Testing a trial state with one node for a well between two plateaus

(a) A particle on the line has H = −d²/dx² + V with V = tanh³x + 20 tanh²x + 9 tanh x (ħ²/2m = 1). E₀ < E₁ < … are its levels. Put t = tanh x ∈ (−1, 1), so that t′ = 1 − t² and V = t³ + 20t² + 9t, which tends to 10 on the left and 30 on the right. The state ψ = (1/3 + t)φ with φ = e^(−x) sech⁴x has as many nodes as the eigenfunction of E₁, and mean energy C. Prove or refute the claim E₁ ≤ C.
(b) A particle on the line has H = −d²/dx² + V with V = 4 tanh³x + 20 tanh²x + 9 tanh x (ħ²/2m = 1). Put t = tanh x ∈ (−1, 1), so that t′ = 1 − t² and V = 4t³ + 20t² + 9t, which tends to 7 on the left and 33 on the right. The state ψ = (1/3 + t)φ with φ = e^(−x) sech³x has as many nodes as the eigenfunction of E₁, and mean energy C. The rest is as in (a).

Bounds are rounded outwards (lower ones down, upper ones up), and C is rounded towards E₁. Gaps and percentages come from the rounded numbers as printed.

(a) The variational principle covers the trial state only if it is orthogonal to the exact lowest state. Here ψ′/φ = −5t² − 7t/3 + 2/3. Averaging over the normalized φ², (n + 8)⟨tⁿ⁺¹⟩ = n⟨tⁿ⁻¹⟩ − 2⟨tⁿ⟩, so ⟨t⟩ = −1/4, ⟨t²⟩ = 1/6, ⟨t³⟩ = −1/12, ⟨t⁴⟩ = 2/33 and ⟨t⁵⟩ = −5/132. Then
  norm = ⟨t² + 2t/3 + 1/9⟩ = 1/6 − 1/6 + 1/9 = 1/9
  kinetic = ⟨25t⁴ + 70t³/3 − 11t²/9 − 28t/9 + 4/9⟩ = 50/33 − 35/18 − 11/54 + 7/9 + 4/9 = 175/297
  potential = ⟨t⁵ + 62t⁴/3 + 202t³/9 + 74t²/9 + t⟩ = −5/132 + 124/99 − 101/54 + 37/27 − 1/4 = 46/99
so C = (175/297 + 46/99)/(1/9) = 313/33 > 9.4848.

The Rosen–Morse potential V₀ = 1911t²/100 + 91t/10 has levels eₙ = 1911/100 − (39/10 − n)² − (8281/400)/(39/10 − n)² while 39/10 − n > √455/10, and a continuum from 1001/100. Since
  V − V₀ + 1/100 = t³ + 89t²/100 − t/10 + 1/100 = (t + 1)[(t − 11/200)² + 279/40000] ≥ 0
min–max gives E₁ ≥ 138569/16820 − 1/100 = 173001/21025.

A second Ritz value is always an upper bound. Take φ = e^(−5x/3) sech³x and the orthogonal χ = (t + 5/9)φ. Matrix elements are taken as (g, Hh) = ∫(g′h′ + Vgh). Averaging over the normalized φ², (n + 6)⟨tⁿ⁺¹⟩ = n⟨tⁿ⁻¹⟩ − (10/3)⟨tⁿ⟩, so ⟨t⟩ = −5/9, ⟨t²⟩ = 11/27, ⟨t³⟩ = −25/81, ⟨t⁴⟩ = 547/2187 and ⟨t⁵⟩ = −1357/6561. Then
  (φ, Hφ) = ⟨t³ + 29t² + 19t + 25/9⟩ = −25/81 + 319/27 − 95/9 + 25/9 = 302/81
  (φ, Hχ) = ⟨t⁴ + 293t³/9 + 331t²/9 + 31t/3 − 10/81⟩ = 547/2187 − 7325/729 + 3641/243 − 155/27 − 10/81 = −1484/2187
  (χ, Hχ) = ⟨t⁵ + 334t⁴/9 + 4714t³/81 + 2162t²/81 + 185t/81 + 4/729⟩ = −1357/6561 + 182698/19683 − 117850/6561 + 23782/2187 − 925/729 + 4/729 = 14248/19683
  ‖χ‖² = ⟨t² + 10t/9 + 25/81⟩ = 11/27 − 50/81 + 25/81 = 8/81
The Ritz values solve (E − 302/81)(E − 1781/243) = 275282/59049, so E₀ ≤ 2687/486 − √((875/486)² + 275282/59049) < 2.7176 and E₁ ≤ 2687/486 + √((875/486)² + 275282/59049) < 8.3402. That is less than C, so the claim is true here.

So 8.2283 ≤ E₁ ≤ 8.3402, a gap of 2.0% of the spacing E₁ − E₀ (5.70). Numerically (uncertified) E₁ ≈ 8.33648. On the same scale the lower bound misses it by 1.9%, and the upper by 0.065%.

(b) Here ψ′/φ = −4t² − 2t + 2/3. Averaging over the normalized φ², (n + 6)⟨tⁿ⁺¹⟩ = n⟨tⁿ⁻¹⟩ − 2⟨tⁿ⟩, so ⟨t⟩ = −1/3, ⟨t²⟩ = 5/21, ⟨t³⟩ = −1/7, ⟨t⁴⟩ = 1/9 and ⟨t⁵⟩ = −5/63. Then
  norm = ⟨t² + 2t/3 + 1/9⟩ = 5/21 − 2/9 + 1/9 = 8/63
  kinetic = ⟨16t⁴ + 16t³ − 4t²/3 − 8t/3 + 4/9⟩ = 16/9 − 16/7 − 20/63 + 8/9 + 4/9 = 32/63
  potential = ⟨4t⁵ + 68t⁴/3 + 205t³/9 + 74t²/9 + t⟩ = −20/63 + 68/27 − 205/63 + 370/189 − 1/3 = 4/7
so C = (32/63 + 4/7)/(8/63) = 17/2 = 8.5.

The Rosen–Morse potential V₀ = 374t²/25 + 391t/50 has levels eₙ = 374/25 − (17/5 − n)² − (152881/10000)/(17/5 − n)² while 17/5 − n > √391/10, and a continuum from 357/50. Since
  V − V₀ + 7/50 = 4t³ + 126t²/25 + 59t/50 + 7/50 = (t + 1)[4(t + 13/100)² + 181/2500] ≥ 0
min–max gives E₁ ≥ 377039/57600 − 7/50 = 14759/2304.

Take φ = e^(−2x) (sech x)^(8/3) and the orthogonal χ = (t + 3/4)φ. Averaging over the normalized φ², (n + 16/3)⟨tⁿ⁺¹⟩ = n⟨tⁿ⁻¹⟩ − 4⟨tⁿ⟩, so ⟨t⟩ = −3/4, ⟨t²⟩ = 12/19, ⟨t³⟩ = −459/836, ⟨t⁴⟩ = 27/55 and ⟨t⁵⟩ = −1863/4180. Then
  (φ, Hφ) = ⟨4t³ + 244t²/9 + 59t/3 + 4⟩ = −459/209 + 976/57 − 59/4 + 4 = 10475/2508
  (φ, Hχ) = ⟨4t⁴ + 295t³/9 + 42t² + 193t/12 + 1⟩ = 108/55 − 15045/836 + 504/19 − 193/16 + 1 = −9513/16720
  (χ, Hχ) = ⟨4t⁵ + 355t⁴/9 + 847t³/12 + 533t²/12 + 145t/16 + 1/4⟩ = −1863/1045 + 213/11 − 11781/304 + 533/19 − 435/64 + 1/4 = 22293/66880
  ‖χ‖² = ⟨t² + 3t/2 + 9/16⟩ = 12/19 − 9/8 + 9/16 = 21/304
The Ritz values solve (E − 10475/2508)(E − 7431/1540) = 4309389/919600, so E₀ ≤ 98774/21945 − √((28471/87780)² + 4309389/919600) < 2.313 and E₁ ≤ 98774/21945 + √((28471/87780)² + 4309389/919600) < 6.690. That is less than C, so the claim is true here.

So 6.405 ≤ E₁ ≤ 6.690, a gap of 6.5% of the spacing E₁ − E₀ (4.41). Numerically (uncertified) E₁ ≈ 6.6805. On the same scale the lower bound misses it by 6.2%, and the upper by 0.22%.